How low can the energy of BeF₂ go?

22 nonrelativistic electrons move in the continuum among 3 fixed point nuclei: two of charge 9 and one of charge 4. All Coulomb terms are included. E is the infimum of the ground-state energy, in hartrees, over all positions of the nuclei. Bound it by hand.

Final and intermediate bounds are rounded outwards (lower ones down, upper ones up) unless marked ≈, with the constant K rounded down. Gaps come from the printed bounds.

1. The united atom. Drop every repulsion, and give a nucleus of charge Z the share Z/22 of the kinetic energy. The Hamiltonian becomes an average of bare atoms of charge 22, whose shells fill as 2, 8, 12:
E ≥ −242·(2 + 8/4 + 12/9) = −3872/3 ≥ −1290.7.

2. The nearest nucleus. The potential is linear in each nuclear charge, so at worst each is 0 or 9. By Baxter's inequality the whole potential energy is at least −Σ 19/dᵢ, where dᵢ is electron i's distance from the nearest nucleus. The kinetic energy at density ρ is at least K∫ρ^(5/3) (Lieb–Thirring), with K = 2.23 (Frank, Hundertmark, Jex and Nam), and Kρ^(5/3) − Wρ ≥ −cW₊^(5/2) with c = 0.4(0.6/K)^(3/2). Here c ≤ 0.0559. For W = 19/d − 19/0.4, ∫W₊^(5/2) ≤ 3·(5π²/4)·19^(5/2)·√0.4 ≤ 36840, so
E ≥ −0.0559·36840 − 22·19/0.4 ≥ −3104.4.

3. Teller's theorem. By Lieb and Oxford, Σ 1/rᵢⱼ averages at least the Hartree energy D less 1.68∫ρ^(4/3). Since 1.68ρ^(4/3) ≤ 0.27ρ^(5/3) + 0.84²ρ/0.27, that costs 0.84²·22/0.27 ≤ 57.50 and leaves K = 1.96, with c ≤ 0.0678. What remains is a Thomas–Fermi functional, in which atoms never bind, so each nucleus can be treated alone. The tangent to D at a cloud that screens Z/r to W = Z/(r(1 + ar)²) costs 0.4Z²a, and ∫W^(5/2) = (35π²/32)Z^(5/2)/√a.
F, with a = 2: 0.4·9²·2 + 0.0678·(35π²/32)·9^(5/2)/√2 ≤ 190.6
Be, with a = 1.5: 0.4·4²·1.5 + 0.0678·(35π²/32)·4^(5/2)/√1.5 ≤ 28.73
So E ≥ −2·190.6 − 28.73 − 57.50 ≥ −467.5.

4. Separate atoms as the trial state. For this bound, take the fillings 1s² 2p⁶ 2s¹ and 1s² 2p², which needn't be the atom's own. Average over determinants and drop exchange. By Newton's theorem each pair repels by at most ⟨1/r⟩ of its later member, so each subshell sees a point charge Z* and can be hydrogenic. Within a nodeless one there is a further factor 1 − C(4n, 2n)/16ⁿ, at most 5/8 for 1s and 0.73 for 2p. Some combination of hydrogenic 1s and 2s is orthogonal to the 1s already chosen, and serves as 2s with energy at most −Z*²/8.
F 1s²: Z* = 9 − 5/16 = 8.6875, energy −2·8.6875²/2 ≤ −75.47
F 2p⁶: Z* = 9 − 2 − 2.5·0.73 = 5.175, energy −6·5.175²/8 ≤ −20.08
F 2s¹: Z* = 9 − 8 = 1, energy −1²/8 ≤ −0.12
Be 1s²: Z* = 4 − 5/16 = 3.6875, energy −2·3.6875²/2 ≤ −13.59
Be 2p²: Z* = 4 − 2 − 0.5·0.73 = 1.635, energy −2·1.635²/8 ≤ −0.66
Adding the atoms, E ≤ −2·95.67 − 14.25 ≤ −205.5.

Result: −467.5 ≤ E ≤ −205.5. Relative to the trial state's total binding, 205.5, the gaps are 528% (united atom), 1411% (Baxter and Lieb–Thirring) and 127% (Teller). Step 1 isn't extensive: for 2 copies of BeF₂ the united atom gives −968·(2 + 8/4 + 18/9 + 16/16) = −6776, below step 2's −6208.8.